A one-dimensional complex A₃B₂ with contact forces

The real line holds three bosons A of mass 5 and charge −1 and two bosons B of mass 3 and charge 1. H = Σpᵢ²/2mᵢ + Σgᵢⱼδ(xᵢ − xⱼ) over ten pairs (ħ = 1), with the charges' products g(AA) = 1, g(AB) = −1 and g(BB) = 1. Is A₃B₂ stable, and where is the bottom E of its spectrum?

Decimal bounds, including those on the margin of stability, are rounded outwards (lower ones down, upper ones up). Percentages come from the printed bounds.

A pair of reduced mass μ has the cusp exp(−κ|x|), with κ = −μg: κ(AA) = −1 × 5/2 = −5/2, κ(AB) = 1 × 15/8 = 15/8 and κ(BB) = −1 × 3/2 = −3/2. So AB is bound at −½ × 15/8 × 1 = −15/16.

Hall–Post: the internal kinetic energy is the sum of the pairs' relative ones with weights (mᵢ + mⱼ)/21, and each weight divides that pair's energy. Dropping the AA and BB repulsion leaves E ≥ −6 × (15/16)/(8/21) = −945/64 ≥ −14.7657.

Barta: E is at least the least Hψ/ψ of any positive ψ. The product ψ of the ten cusps cancels every δ, and decays in each gap at the rate a = Σκ of the pairs spanning it. With vᵢ = −∂ᵢ ln ψ/mᵢ, the six orderings up to reflection have
ordering | a | v | Hψ/ψ = −Σ½mv²
AAABB | −5/4, 5/2, 45/4, 33/8 | 1/4, −3/4, −7/4, 19/8, 11/8 | −5/32 − 45/32 − 245/32 − 1083/128 − 363/128 = −1313/64
AABAB | −5/4, 5/2, −7/8, 33/8 | 1/4, −3/4, 9/8, −1, 11/8 | −5/32 − 45/32 − 243/128 − 5/2 − 363/128 = −563/64
AABBA | −5/4, 5/2, −7/8, −5/4 | 1/4, −3/4, 9/8, 1/8, −1/4 | −5/32 − 45/32 − 243/128 − 3/128 − 5/32 = −233/64
ABAAB | −5/4, −7/8, −7/8, 33/8 | 1/4, −1/8, 0, −1, 11/8 | −5/32 − 3/128 − 5/2 − 363/128 = −353/64
ABABA | −5/4, −7/8, −7/8, −5/4 | 1/4, −1/8, 0, 1/8, −1/4 | −5/32 − 3/128 − 3/128 − 5/32 = −23/64
BAAAB | 33/8, −7/8, −7/8, 33/8 | −11/8, 1, 0, −1, 11/8 | −363/128 − 5/2 − 5/2 − 363/128 = −683/64
The least value, in AAABB, proves E ≥ −1313/64 ≥ −20.5157. The rate between A and A₂B₂ is −5/4, so ψ is not normalizable and is no trial state.

The v need not be a gradient. Squaring ∂ᵢ + mᵢvᵢ proves E ≥ −max Σ½mv² whenever the separation speeds of two neighbours, before and after their exchange, add up to at least −2g: −2 for AA, 2 for AB and −2 for BB. The optimum rounds to this, with v reversed and negated in mirror images.
ordering | v | Σ½mv²
AAABB | 0, 0, −0.88, 1.23, 0.23 | 4.2847
AABAB | 0, −0.95, 0.24, 0.13, 1.13 | 4.30025
AABBA | 0, −0.94, 0.7, −0.3, 0.7 | 4.304
ABAAB | −0.7, −0.21, 0.6, −0.4, 1.07 | 4.3085
ABABA | −0.89, −0.36, 0, 0.36, 0.89 | 4.3493
BAAAB | −0.94, 0.57, 0, −0.57, 0.94 | 4.2753
In ABAAB, for instance, AB has 0.49 + 1.51 = 2 with BAAAB, BA has 0.81 + 1.19 = 2 with AABAB, AA has 2 × (−1) = −2 and AB has 1.47 + 0.53 = 2 with ABABA. Hence E ≥ −4.3493.

For an upper bound, let the rate in a gap depend freely on the two groups that it separates: a = 1.8 for A–A₂B₂, 3.5 for B–A₃B, 4.8 for A₂–AB₂, 2.2 for AB–A₂B and 8.7 for B₂–A₃.
ordering | probability | v | Σ½mv² | contacts Σga
AAABB | 0.0314 | −0.36, −0.6, −0.78, 26/15, 7/6 | 9.293 | 1.8 + 4.8 − 8.7 + 3.5 = 1.4
AABAB | 0.1240 | −0.36, −0.6, 13/15, −0.26, 7/6 | 4.561 | 1.8 − 4.8 − 2.2 − 3.5 = −8.7
AABBA | 0.2412 | −0.36, −0.6, 13/15, 2/15, 0.36 | 2.701 | 1.8 − 4.8 + 2.2 − 1.8 = −2.6
ABAAB | 0.2707 | −0.36, −2/15, 0, −0.26, 7/6 | 2.561 | −1.8 − 2.2 + 2.2 − 3.5 = −5.3
ABABA | 0.2631 | −0.36, −2/15, 0, 2/15, 0.36 | 0.7013 | −1.8 − 2.2 − 2.2 − 1.8 = −8
BAAAB | 0.0696 | −7/6, 0.26, 0, −0.26, 7/6 | 4.421 | −3.5 + 2.2 + 2.2 − 3.5 = −2.6
The unrounded entries give E ≤ −2.6884, and sums of 3, 8 and 24 such functions, with identical particles told apart and then symmetrized, give −2.9216, −3.0088 and −3.0578 (5.2 s).

Against E ≤ −3.0578, relative gaps are 383% for Hall–Post, 571% for Barta and 41% for the unrounded v, whose bound is −4.3005 (10 ms). Dropping the AA repulsion lowers that to −6.423. Dropping the BB repulsion lowers that to −5.359. Uncertified, the optimum's multipliers (and the trial state) give probability 0.222 (0.268) to ABAAB, 0.188 (0.213) to AABBA and 0.081 (0.205) to ABABA, the trial state's three likeliest orderings, while ⟨δ⟩ is 0.09 (0.48) for AA, 1.58 (1.37) for AB and 0.61 (0.67) for BB.

The same bound on the fragments gives thresholds of at least −3.0283 for A + A₂B₂, at least −2.7637 for AB + A₂B, at least −2.4758 for B + A₃B, at least −1.5429 for A₂ + AB₂ and 0 for B₂ + A₃. So A₃B₂ is stable, by at least 0.0295, or about 0.96% of |E|.